Choosing N-representability conditions beyond P, Q and G: 7 electrons in 7 orbitals of the propargyl radical with its C2–C3 bond stretched to 1.85 Å

The propargyl radical (C₃H₃, SMILES C#C[CH2], with its heavy atoms numbered from the left), with its C2–C3 bond stretched from 1.35 to 1.85 Å. Bond lengths in Å: C1–C2 1.22; C3–H6 1.08. We keep 7 electrons in 7 localized ROHF/cc-pVDZ orbitals of the doublet, and freeze the other 14. Filled in the mean field: 1 = σ(C3–H6), 2 = σ(C2–C3), 3 = π(C1–C2). Half filled: 4 = p(C3). Empty: 5 = π*(C1–C2), 6 = σ*(C2–C3), 7 = σ*(C3–H6).

H = Σ h_pq E_pq + ½ Σ (pq|rs)(E_pq E_rs − δ_qr E_ps), where E_pq = a_p†a_q + b_p†b_q, and a and b annihilate up and down electrons. Our bounds are for this finite model, defined by these rounded integrals, with h_pq = h_qp, (pq|rs) = (qp|rs) = (rs|pq) and all others zero. Repulsion integrals under 12 were replaced by their mean field. All energies are in millihartree.
h11 = −2980, h22 = −2978, h33 = −2128, h44 = −2539, h55 = −1847, h66 = −2567, h77 = −2034, h12 = −112, h16 = 90, h17 = −286, h26 = 93, h27 = −45, h34 = −121, h35 = 297, h45 = −82, h67 = 52
(11|11) = 711, (11|22) = 353, (11|33) = 187, (11|44) = 482, (11|55) = 199, (11|66) = 418, (11|77) = 643, (22|22) = 595, (22|33) = 344, (22|44) = 402, (22|55) = 380, (22|66) = 569, (22|77) = 350, (33|33) = 470, (33|44) = 216, (33|55) = 477, (33|66) = 328, (33|77) = 184, (44|44) = 543, (44|55) = 231, (44|66) = 460, (44|77) = 462, (55|55) = 511, (55|66) = 364, (55|77) = 196, (66|66) = 604, (66|77) = 413, (77|77) = 639
(12|12) = 13, (14|14) = 47, (16|16) = 26, (17|17) = 150, (23|23) = 18, (24|24) = 23, (25|25) = 29, (26|26) = 157, (27|27) = 14, (35|35) = 131, (45|45) = 13, (46|46) = 26, (47|47) = 27, (56|56) = 23, (67|67) = 23
(11|17) = 15, (11|26) = −104, (11|27) = 31, (11|34) = 34, (11|35) = −33, (11|45) = 46, (22|12) = 24, (22|16) = −33, (22|17) = 71, (22|26) = 33, (22|34) = 22, (22|35) = −107, (22|45) = 13, (33|16) = −15, (33|17) = 20, (33|26) = 88, (33|34) = −31, (33|45) = −27, (44|12) = 13, (44|17) = 103, (44|26) = −109, (44|34) = 40, (44|35) = −38, (44|45) = 50, (44|67) = 13, (55|16) = −17, (55|17) = 24, (55|26) = 103, (55|34) = −29, (55|45) = −28, (66|12) = 20, (66|16) = −26, (66|17) = 98, (66|26) = −15, (66|34) = 26, (66|35) = −99, (66|45) = 27, (77|26) = −103, (77|27) = 27, (77|34) = 32, (77|35) = −33, (77|45) = 43
(12|16) = −17, (12|17) = 17, (12|67) = −12, (14|24) = 16, (14|46) = −14, (14|47) = 30, (16|67) = 19, (17|26) = −38, (17|45) = 14, (23|25) = −21, (23|36) = 12, (23|56) = −19, (24|46) = −22, (25|36) = −16, (25|56) = 25, (26|34) = −18, (26|35) = −43, (26|45) = −23, (27|67) = −15, (34|35) = −18, (35|45) = −17, (36|56) = −14

How cheaply can we bound the energy E of the lowest doublet to within 0.5? The variational 2-RDM (two-electron reduced density matrix) lower bound, or bootstrap, is a semidefinite program. Its unknowns are the one- and two-body moments (expectation values), and it minimizes ⟨H⟩ under conditions that the true state meets. The moments that it finds, the minimizer, need not be those of any state. They can be taken real, and averaged over spin rotations and the changes of orbitals' signs that leave H unchanged. For an open shell, averaging over rotations makes the program smaller but the bound weaker. We start with the sum rules ⟨N⟩ = 7, ⟨E_pq N⟩ = 7⟨E_pq⟩ and ⟨S²⟩ = ¾, and with ⟨O†O⟩ ≥ 0 for every O that removes two electrons (the P condition), adds two (Q) or moves one (G). At each step we try further conditions, going on to larger ones, up to a limit, if none gains much. We shortlist them by their results, and from that list keep the cheapest that meets the target, or else the cheapest that gains at least three quarters as much as the best.

For orbital 1, say, α1 = a1†a1, β1 = b1†b1, α1′ = 1 − α1, n1 = E11, m1 = 2 − n1, S1 is its spin, and z1, s1 and d1 project on zero, single and double occupation. A configuration lists the number of electrons in each orbital. The upper bound comes from a trial state, here the lowest doublet eigenvector, at −11400.71. Its main configurations, with their weights rounded down, are 2221000 93.3%, 2201200 2.4%, 2021020 1.6%, 0221002 0.65%, 2111110 0.42%, 2121010 0.39%. Numbers are computed in floating point unless they are called proved. Proved bounds are rounded outwards. Unproved energies and gains can be off by 1 in their last digit, as we round them so that they add up. Working uses the printed numbers, an expectation value given without working uses the unrounded moments, and a 0 may be a small number rounded.

Step 1. P, Q and G give −11415.51, which leaves a gap of 14.80. We show a few of the moments, rounded, in units of 10⁻⁴. We mostly pick ones that differ a lot from the trial state's, or that a test below depends on.
moment | meaning | trial state | minimizer
d5 | π*(C1–C2) doubly occupied | 269 | 326
m1m2 | holes in σ(C3–H6) times holes in σ(C2–C3) | 22 | 173
m2n5 | holes in σ(C2–C3) times electrons in π*(C1–C2) | 87 | 381
m2n6 | holes in σ(C2–C3) times electrons in σ*(C2–C3) | 800 | 1122
n5n6 | electrons in π*(C1–C2) times electrons in σ*(C2–C3) | 78 | 351
S2·S5 | spin correlation of σ(C2–C3) and π*(C1–C2) | 4 | 23
E62² | a pair from σ(C2–C3) to σ*(C2–C3) | −2577 | −2861
Against the trial state, the minimizer changes the terms of H that move no electrons by +15.4. Among the others, it saves most on moving a pair from σ(C2–C3) to σ*(C2–C3) (−4.4), then two electrons from σ(C2–C3) and π(C1–C2) to π*(C1–C2) and σ*(C2–C3) (−3.9), then an electron from σ(C2–C3) to σ*(C2–C3) (−3.6).

Erdahl's T1 condition is ⟨O†O + OO†⟩ ≥ 0 for any sum O of products of three annihilators. The three-body terms cancel. T2 is like T1, but for products of a creator followed by two annihilators. The negative eigenvalues of the whole T1 matrix, over spin orbitals, add up to −3062 in those units, with most weight on products of the orbitals 235 (12%), 246 (10%), 147 (8%) and 167 (6%). Those of T2 add up to −14843, led by 6†35 (4%), 6†26 (4%), 2†26 (3%) and 5†26 (3%).

To find the numbered tests, we scan thousands of simple inequalities at the minimizer, and pick a few that it breaks, favouring short ones with a large estimated gain.

(1) The spin of σ(C2–C3) can couple to π*(C1–C2) only while that holds one electron, and S2·S5 is −¾ in a singlet and ¼ in a triplet. So S2·S5 ≤ ¼ s5.
⟨¼ s5 − S2·S5⟩ = ¼(26) − 23 = −16.5, which is impossible. The trial state gives 13.5.

(2) X = β2′ + β7 − α1′ takes integer values, so X(X − 1) ≥ 0.
⟨½X(X − 1)⟩ = ⟨α1′ − α1′β2′ − α1′β7 + β2′β7⟩ = 115 − 47 − 111 + 23 = −20, which is impossible. The trial state gives 14.9.

(3) This tests the amplitude for moving an electron from σ(C2–C3) to σ*(C2–C3) with the T2 operators u = a4†a2a6, v = b4†a2b2 and w = b4†a6b6, writing (u,v) for ⟨u†v + vu†⟩.
(u,u) = ⟨α2α4′α6 + α2′α4α6′⟩ = ⟨α6 + α2′α4 − α2′α6 − α4α6⟩ = 301 + 139 − 296 − 151 = −7, which is already impossible
(v,v) = ⟨α2β2β4′ + α2′β2′β4⟩ = ⟨1 − α2′ − β2′ − β4 + α2′β2′ + α2′β4 + β2′β4⟩ = 10000 − 297 − 297 − 5007 + 258 + 152 + 139 = 4948
(w,w) = ⟨β4′α6β6 + β4α6′β6′⟩ = ⟨β4 − β4α6 − β4β6 + α6β6⟩ = 5007 − 141 − 151 + 271 = 4986
(u,v) = ⟨a6†b4†b2a4⟩ = 474
(u,w) = ⟨−a4†b6†b4a2⟩ = −474
(v,w) = ⟨a6†b6†b2a2⟩ = −1430
For O = 14u − v + w, (O,O) = 196(−7) + 4948 + 4986 − 28(474) + 28(−474) − 2(−1430) = −15122, which is impossible. The trial state gives 4000. Mixing in 15122/19122 ≈ 79% of the trial state would repair it, so alone it can close at most that much of the gap.

Braces limit O to some orbitals. Three sets in braces give the orbitals for each of O's three factors. Doublet or quartet limits O to that spin. We can ask that a few orbitals have a positive reduced density matrix, with only the electron numbers and spins that the other orbitals can complete. Its higher moments are new unknowns, shared with any other condition on those orbitals.
A condition's cost is its number of Lagrange multipliers: one for an equation or inequality, and r(r + 1)/2 for each spin block with r rows, which makes 3724 for P, Q and G. Its least eigenvalue is that of its matrix at the current minimizer, in the moments' units, with a row for each distinct product of operators. Its gain is the rise in the bound when we add it and solve again. A density matrix has a row for each allowed state. Higher moments are chosen to make the least eigenvalue as large as possible, even where kept conditions share them.
To search for good orbitals for a type of condition, we estimate the gains of many choices, solve with up to three of the most promising, and list the best. Other candidates may just take the orbitals of a numbered test. In all we solve with 16 conditions, and list 8.
condition | cost | least eigenvalue | gain
(3) alone | 1 | – | 1.37
T2 on {4}†{2,6}{2,6} | 11 | −123 | 1.43
T2 on {1,4} | 39 | −15 | 0.12
(1) for every choice of orbitals | 42 | – | 0.30
T1 on {2,6}{2,6}{3,4,5} | 84 | −129 | 3.11
density matrix of {1,2,7} | 105 | −3.4 | 0.65
quartet T1 on {1,2,3,4,5,6} | 210 | −40 | 0.67
T1 on {2,3,5,6} | 220 | −65 | 3.12
We keep T1 on {2,6}{2,6}{3,4,5}, and the gap falls to 11.69.

Step 2.
moment | meaning | trial state | minimizer
d7 | σ*(C3–H6) doubly occupied | 70 | 111
z1 | σ(C3–H6) empty | 72 | 114
n5n6 | electrons in π*(C1–C2) times electrons in σ*(C2–C3) | 78 | 401
S4·S5 | spin correlation of p(C3) and π*(C1–C2) | −2 | 68
E62E53 | electrons from σ(C2–C3) to σ*(C2–C3) and from π(C1–C2) to π*(C1–C2) | 816 | 1209

The negative eigenvalues of T1 add up to −3089, led by 235 (11%), 147 (11%), 345 (7%) and 246 (4%). Those of T2 add up to −14196, led by 6†35 (4%), 5†35 (3%), 1†14 (3%) and 2†26 (2%).

(4) This tests the amplitude for moving an electron from σ(C3–H6) to σ*(C3–H6) with the T2 operators u = b7†a1a7 and v = b4†a4a7.
(u,u) = ⟨α1α7β7′ + α1′α7′β7⟩ = ⟨α7 − α1′α7 + α1′β7 − α7β7⟩ = 115 − 113 + 112 − 111 = 3
(v,v) = ⟨α4β4′α7 + α4′β4α7′⟩ = ⟨β4 − α4β4 + α4α7 − β4α7⟩ = 4993 − 17 + 55 − 58 = 4973
(u,v) = ⟨−a4†b7†b4a1⟩ = 350
For O = 15u − v, (O,O) = 225(3) + 4973 − 30(350) = −4852, which is impossible. The trial state gives 2289.

(5) The spin of σ(C3–H6) can't pair fully with σ(C2–C3) and p(C3) at once. They have spin j ≤ 1, and its product with a spin ½ is at least −(j + 1)/2. So S1·(S2 + S4) ≥ −s1.
⟨s1 + S1·S2 + S1·S4⟩ = 12 + (−19) + (−37) = −44, which is impossible. The trial state gives 30. So alone it can close at most 44/74 ≈ 59% of the gap.

A triangle inequality says that the probabilities of an occupation pattern on three spin orbitals and of its opposite have a nonnegative sum.
We solve with 17 conditions, and list 10.
condition | cost | least eigenvalue | gain
(5) alone | 1 | – | 0.18
quartet T2 on {3,5,6}†{2,5}{3,5} | 45 | −34 | 0.58
T2 on {4,7}†{7}{1,4} | 46 | −22 | 0.38
quartet T1 on {2,3,4,5,6} | 55 | −41 | 0.51
density matrix of {1,2,4} | 105 | −3.7 | 0.34
T1 on {1,4,6,7} | 220 | −62 | 2.57
T1 on {2,3,5,6} | 220 | −49 | 1.29
T1 on {2,3,6}{3,4,5}{3,4,5} | 328 | −86 | 2.15
T2 on {1,4,7} | 423 | −67 | 1.56
all triangle inequalities | 728 | −37 | 0.69
We keep T1 on {1,4,6,7}, and the gap falls to 9.12.

Step 3.
moment | meaning | trial state | minimizer
d5 | π*(C1–C2) doubly occupied | 269 | 316
m1n5 | holes in σ(C3–H6) times electrons in π*(C1–C2) | 13 | 237
n5n6 | electrons in π*(C1–C2) times electrons in σ*(C2–C3) | 78 | 399
E32E65 | electrons from σ(C2–C3) to π(C1–C2) and from π*(C1–C2) to σ*(C2–C3) | 362 | 477
E62E53 | electrons from σ(C2–C3) to σ*(C2–C3) and from π(C1–C2) to π*(C1–C2) | 816 | 1184

The negative eigenvalues of T1 add up to −2444, led by 235 (12%), 345 (7%), 147 (6%) and 167 (5%). Those of T2 add up to −11367, led by 6†35 (5%), 5†35 (4%), 2†26 (3%) and 3†35 (2%).

(6) This tests the amplitude for moving two electrons from σ(C2–C3) and π*(C1–C2) to π(C1–C2) and σ*(C2–C3) with the T2 operators u = b5†a3a5, v = b6†a2a5, w = b3†a4a5 and x = b5†a3a4.
(u,u) = ⟨α3α5β5′ + α3′α5′β5⟩ = ⟨α5 − α3′α5 + α3′β5 − α5β5⟩ = 9
(v,v) = ⟨α2α5β6′ + α2′α5′β6⟩ = ⟨α5 − α2′α5 + α2′β6 − α5β6⟩ = 372
(w,w) = ⟨β3′α4α5 + β3α4′α5′⟩ = ⟨1 − β3′ − α4 − α5 + β3′α4 + β3′α5 + α4α5⟩ = 4987
(x,x) = ⟨α3α4β5′ + α3′α4′β5⟩ = ⟨α4 − α3′α4 + α3′β5 − α4β5⟩ = 5020
(u,v) = ⟨−a3†b6†b5a2⟩ = −113
(u,w) = ⟨−a4†b5†b3a3⟩ = −268
(u,x) = ⟨a5†a4 − a5†a4α3′ − a5†a4β5⟩ = −90
(v,w) = ⟨−a4†b6†b3a2⟩ = −18
(v,x) = 0
(w,x) = ⟨a5†b5†b3a3⟩ = −1612
For O = 20u + 5v + w + x, (O,O) = 400(9) + 25(372) + 4987 + 5020 + 200(−113) + 40(−268) + 40(−90) + 10(−18) + 10(0) + 2(−1612) = −17417, which is impossible. The trial state gives 4409. So alone it can close at most 17417/21826 ≈ 80% of the gap.

(7) W = 3 S5·S6 − S4·S5 vanishes unless π*(C1–C2) has an unpaired electron. If only orbital 6 has one too, W ≥ −9/4, and if only 4 has, W ≥ −¼. If both have, W is ½ in the quartet and −½ ± ½√13 in the doublets. So, rounding down, W ≥ −(19/8) s5.
⟨(19/8) s5 + 3 S5·S6 − S4·S5⟩ = (19/8)(32) + 3(−41) − 49 = −96, which is impossible. The trial state gives 81.

We solve with 16 conditions, and list 10.
condition | cost | least eigenvalue | gain
(6) alone | 1 | – | 0.68
(6) with any coefficients | 10 | −43 | 0.76
quartet T1 on {2,3,4,5,6} | 55 | −31 | 0.33
density matrix of {4,5,6} | 105 | −6.4 | 0.34
(7) for every choice of orbitals | 210 | – | 0.17
T1 on {1,2,6,7} | 220 | −50 | 1.12
density matrices of {1,4,7}, {3,4,5} and {3,5,6} | 315 | −8.5 | 2.03
T2 on {3,4,5} | 423 | −97 | 0.53
quartet T2 on {1,3,4,5,6}†{2,5,6}{3,5,6} | 465 | −63 | 0.98
all triangle inequalities | 728 | −22 | 0.35
We keep the density matrices of {1,4,7}, {3,4,5} and {3,5,6}, and the gap falls to 7.09.

Step 4.
moment | meaning | trial state | minimizer
m1n5 | holes in σ(C3–H6) times electrons in π*(C1–C2) | 13 | 186
m2n5 | holes in σ(C2–C3) times electrons in π*(C1–C2) | 87 | 246
m3n6 | holes in π(C1–C2) times electrons in σ*(C2–C3) | 79 | 236
n5n6 | electrons in π*(C1–C2) times electrons in σ*(C2–C3) | 78 | 276
E62 | an electron from σ(C2–C3) to σ*(C2–C3) | −195 | −166
Against the trial state, the minimizer changes the terms of H that move no electrons by +11.6. Among the others, it saves most on moving an electron from σ(C2–C3) to σ*(C2–C3) (−2.9), then two electrons from σ(C2–C3) and π(C1–C2) to π*(C1–C2) and σ*(C2–C3) (−2.2), then a pair from σ(C3–H6) to σ*(C3–H6) (−1.7).

The negative eigenvalues of T1 add up to −2389, led by 235 (10%), 147 (8%), 345 (6%) and 246 (5%). Those of T2 add up to −9736, led by 6†35 (4%), 6†26 (3%), 5†35 (2%) and 3†36 (2%).

(8) X = α4 + α5 + α6 − α2′ − α3′ takes integer values, so X(X − 1) ≥ 0.
⟨½X(X − 1)⟩ = ⟨α2′ + α3′ + α2′α3′ − α2′α4 − α2′α5 − α2′α6 − α3′α4 − α3′α5 − α3′α6 + α4α5 + α4α6 + α5α6⟩ = 266 + 334 + 38 − 142 − 56 − 241 − 178 − 311 − 58 + 157 + 119 + 58 = −14, which is impossible. The trial state gives 2.

T2′ extends T2 by letting each of its two squares add its own single annihilators, on any of the same orbitals, to O.
We solve with 31 conditions, and list 12. From a long list like this one we also drop some at random, but never the best of all.
condition | cost | least eigenvalue | gain
(8) alone | 1 | – | 0.20
T1 on {1,2,7} | 37 | −13 | 0.04
T1 on {1,2,6,7} | 220 | −54 | 0.94
T2 on {2,4,6} | 423 | −12 | 0.10
T2′ on {1,2,7} | 606 | −29 | 0.14
all triangle inequalities | 728 | 0.82 | 0.00
T2 on {1,2,6,7}†{3,4,5}{3,4,5} | 744 | −76 | 1.05
T1 on {1,2,4,6,7} | 875 | −54 | 1.61
density matrices of {1,2,4,6} and {2,3,5,6} | 1886 | −1.2 | 2.96
T1 on {4,5,6}{1,2,4,5}{3,4,6,7} | 2405 | −68 | 1.40
T2 on {1,2,5,6}†{4,5}{1,2,3,4,5} | 2486 | −68 | 0.94
T1 on {1,2,3,4,5,6} | 2695 | −72 | 2.70
The last addition has cut the gain of all triangle inequalities from 0.35 to 0.00. We keep the density matrices of {1,2,4,6} and {2,3,5,6}, and the gap falls to 4.13.

Step 5.
moment | meaning | trial state | minimizer
m1m3 | holes in σ(C3–H6) times holes in π(C1–C2) | 12 | 181
m3n7 | holes in π(C1–C2) times electrons in σ*(C3–H6) | 11 | 181
n5n7 | electrons in π*(C1–C2) times electrons in σ*(C3–H6) | 12 | 177
E62 | an electron from σ(C2–C3) to σ*(C2–C3) | −195 | −191
E52E63 | electrons from σ(C2–C3) to π*(C1–C2) and from π(C1–C2) to σ*(C2–C3) | 464 | 764

The negative eigenvalues of T1 add up to −1534, led by 235 (9%), 147 (8%), 137 (7%) and 236 (5%). Those of T2 add up to −6071, led by 6†26 (2%), 6†35 (2%), 4†35 (2%) and 6†17 (2%).

We solve with 11 conditions, and list 7.
condition | cost | least eigenvalue | gain
quartet T1 | 630 | −38 | 0.18
all triangle inequalities | 728 | 2.3 | 0.00
T1 on {2,6}{1,3,4,6}{1,2,4,5,6,7} | 2106 | −35 | 0.54
quartet T2 on {1,2,5,6,7}†{1,3,4,6,7}{2,3,4,6,7} | 2850 | −29 | 0.27
T2′ on {1,2,6,7} | 2928 | −37 | 0.48
quartet T2 on {2,3,4,5,6}†{1,3,4,5,6,7}{2,3,4,5,6,7} | 5565 | −36 | 0.72
all of T1 | 6958 | −56 | 1.43
We keep all of T1, and the gap falls to 2.70.

Step 6.
moment | meaning | trial state | minimizer
m1m3 | holes in σ(C3–H6) times holes in π(C1–C2) | 12 | 135
m1n5 | holes in σ(C3–H6) times electrons in π*(C1–C2) | 13 | 125
m3n7 | holes in π(C1–C2) times electrons in σ*(C3–H6) | 11 | 124
E62 | an electron from σ(C2–C3) to σ*(C2–C3) | −195 | −197
E52E63 | electrons from σ(C2–C3) to π*(C1–C2) and from π(C1–C2) to σ*(C2–C3) | 464 | 705

The whole T1 matrix has hardly any negative part. The negative eigenvalues of T2 add up to −769, led by 2†26 (11%), 6†26 (10%), 6†46 (5%) and 5†35 (5%).

We solve with 9 conditions, and list 5.
condition | cost | least eigenvalue | gain
density matrices of {1,2,3}, {1,2,5}, {1,2,7} and {2,3,7} | 420 | −0.31 | 0.05
T1 on {1,2,3,4,5} | 875 | 1.2 | 0.00
T2 on {2,4,5,6} | 2380 | −14 | 0.13
quartet T2 on {2,3,4,5,6,7}†{1,3,4,5,6,7}{2,3,4,5,6,7} | 8001 | −15 | 0.33
T2′ on {2,4,5,6,7}†{1,2,4,6}{2,4,5,6,7} | 16513 | −18 | 0.44
We keep quartet T2 on {2,3,4,5,6,7}†{1,3,4,5,6,7}{2,3,4,5,6,7}, and the gap falls to 2.37.

In one more step we solve with 2 conditions, but the one that we would keep narrows the gap by only 3%. We stop without it.

These six additions cost 17464, and fall short of the target. Leaving out each addition in turn would lose 0.00, 0.00, 0.27, 0.31, 0.96 and 0.33. For comparison, P, Q and G would leave 3.31 with all of T1 at a cost of 6958, or 0.56 with all of T2′ at a cost of 74781.

For the member of the multiplet with Sz = S, which S₊ annihilates, instead of the average over rotations, P, Q and G alone would cost 10675 and leave an energy gap of 7.92.

For the conditions that we kept, the Lagrange multipliers write H as a constant plus terms with nonnegative expectation values (a sum-of-squares certificate, too long to print). Rounding them and the trial state, checking in exact arithmetic and rounding the result outwards proves −11403.09 ≤ E ≤ −11400.71.
Evaluating the certificate in the trial state shows where the remaining gap is, rounded so as to add up: 0.17 in P, 0.05 in Q, 0.69 in G, 0.11 in the density matrices of {1,4,7}, {3,4,5} and {3,5,6}, 0.28 in the density matrices of {1,2,4,6} and {2,3,5,6}, 0.72 in all of T1 and 0.35 in quartet T2 on {2,3,4,5,6,7}†{1,3,4,5,6,7}{2,3,4,5,6,7}. The other conditions have under 0.01 each.